Spin-polarized electrons in the n = 0 Landau level at ν = 3/5 with Coulomb repulsion: bounds in the thermodynamic limit

Spin-polarized electrons are restricted to the n = 0 Landau level of the infinite plane, at filling ν = 3/5. In units of the magnetic length ℓ and e²/ℓ, the potential's Fourier transform is 2πf(q)/q with f = 1, the level's form factor is F(q) exp(−q²/4) with F = 1, and a uniform background cancels the q = 0 term. Bound e, the least energy per particle of a translation-invariant state.

Bounds are rounded outwards (lower ones down, upper ones up). Gaps come from the printed numbers.

A full level has the exchange energy −X, with X = ½∫ f F² exp(−q²/2) dq ≈ 0.62666 (rounded up), and uniform Hartree–Fock has e₀ = −νX ≈ −0.3760. Fourier components b_G of the local filling add Σ b_G² U(G)/(2ν), where U is the direct minus the exchange potential. These periodic states (the crystals are triangular), averaged over translations, bound e from above. Each shows its first shells with |b_G| > 0.002, with U at the unrounded G, and r collects the other shells and the rounding.
Stripes of wave number 1.5, G ≈ 1.50, 3.00, 4.50: e₀ + (5/6)·[2·0.303²·(−0.555) + 2·0.094²·(−0.357) + 2·0.062²·(−0.229) + r] ≤ −0.469, with r ≈ −0.002.
Hole crystal, G ≈ 1.70, 2.95, 3.41: e₀ + (5/6)·[6·0.193²·(−0.552) + 6·0.048²·(−0.363) + 6·0.018²·(−0.310) + r] ≤ −0.4836, with r ≈ −0.0002.
Two-hole bubbles, G ≈ 1.20, 2.09, 2.41: e₀ + (5/6)·[6·0.177²·(−0.499) + 6·0.012²·(−0.502) + 6·0.042²·(−0.447) + r] ≤ −0.469, with r ≈ −0.013.
Three-hole bubbles, G ≈ 0.98, 1.70, 1.97: e₀ + (5/6)·[6·0.174²·(−0.372) + 6·0.019²·(−0.552) + 6·0.047²·(−0.521) + r] ≤ −0.450, with r ≈ −0.0135.

The pair projector on relative angular momentum m has the Fourier transform 4π L_m(q²) exp(−q²/2), with Laguerre's L_m. A positive-definite interaction costs at least its Hartree energy less its self-energy, which for that projector is ν − (−1)^m per particle. Pairs with even m don't occur, so their energies can be changed freely, and the others can be lowered. So add any pair energies w_m with w_m ≤ 0 for odd m and P(q) = f F² + 2q Σ w_m L_m(q²) ≥ 0 for q ≥ 0. As hole pairs can't be negative, the number of pairs per particle at each odd m is also at least 2(2ν − 1)/ν = 2/3. Then e ≥ −X − (2/5) Σ_even w_m + (14/15) Σ_odd w_m.
With w₀, …, w₂ = −0.369, −0.041, 0, Σ w_m L_m(x) = −0.41 + 0.041 x, at x = q². An exact root count shows P ≥ 0, with a local minimum of 0.0019 at q ≈ 1.83. So e ≥ −0.62666 + (−2/5)·(−0.369) + (14/15)·(−0.041) ≥ −0.5174.
With w₀, …, w₄ = −0.408, −0.057, −0.008, 0, 0.002, Σ w_m L_m(x) = −0.471 + 0.065 x + 0.004 x²/2! − 0.008 x³/3! + 0.002 x⁴/4!, at x = q². An exact root count shows P ≥ 0, with local minima of 0.0044 at q ≈ 1.69 and 0.069 at q ≈ 2.78. So e ≥ −0.62666 + (−2/5)·(−0.414) + (14/15)·(−0.057) ≥ −0.5143.

The table gives the best such bound, with w_m to six places, as more m are used, so its rows are separate certificates that can beat the more coarsely rounded working above. It also describes the dual optimum (uncertified): the rings where P = 0, which carry all its structure factor, and its pairs per particle in each channel, which would be 6/5 without correlations.
m ≤ | e ≥ | gap | first rings, q | pairs, m = 1, 3, … | time
0 | −0.6267 | 133% | – | – | 0.1 s
2 | −0.5172 | 31% | 1.82 | 0.67 | 0.3 s
4 | −0.5133 | 28% | 1.71, 3.01 | 0.67, 1.26 | 0.3 s
6 | −0.5133 | 28% | 1.72, 3.01 | 0.67, 1.26, 2.48 | 90 ms
8 | −0.5133 | 28% | 1.71, 3.01 | 0.67, 1.26, 2.46, 0.67 | 0.2 s
12 | −0.5128 | 27% | 1.68, 2.51, 3.17 | 0.67, 1.35, 2.10, 0.73 | 0.2 s
20 | −0.5128 | 27% | 1.68, 2.50, 3.17 | 0.67, 1.35, 2.10, 0.72 | 0.3 s
32 | −0.5128 | 27% | 1.67, 2.34, 2.75 | 0.67, 1.36, 2.08, 0.73 | 0.7 s
So −0.5128 ≤ e ≤ −0.4836, with the lower bound from the row m ≤ 12, whose own certificate isn't printed. Gaps are shares of e₀ − (−0.4836) = 0.1076, and include the trial state's error.

Other fillings, with m ≤ 20:
ν | e ≥ | e ≤ | best state tried
1/6 | −0.3097 | −0.2985 | electron crystal
1/4 | −0.3728 | −0.3511 | electron crystal
1/3 | −0.4228 | −0.3884 | electron crystal
2/5 | −0.4559 | −0.4121 | electron crystal
1/2 | −0.4974 | −0.4433 | electron crystal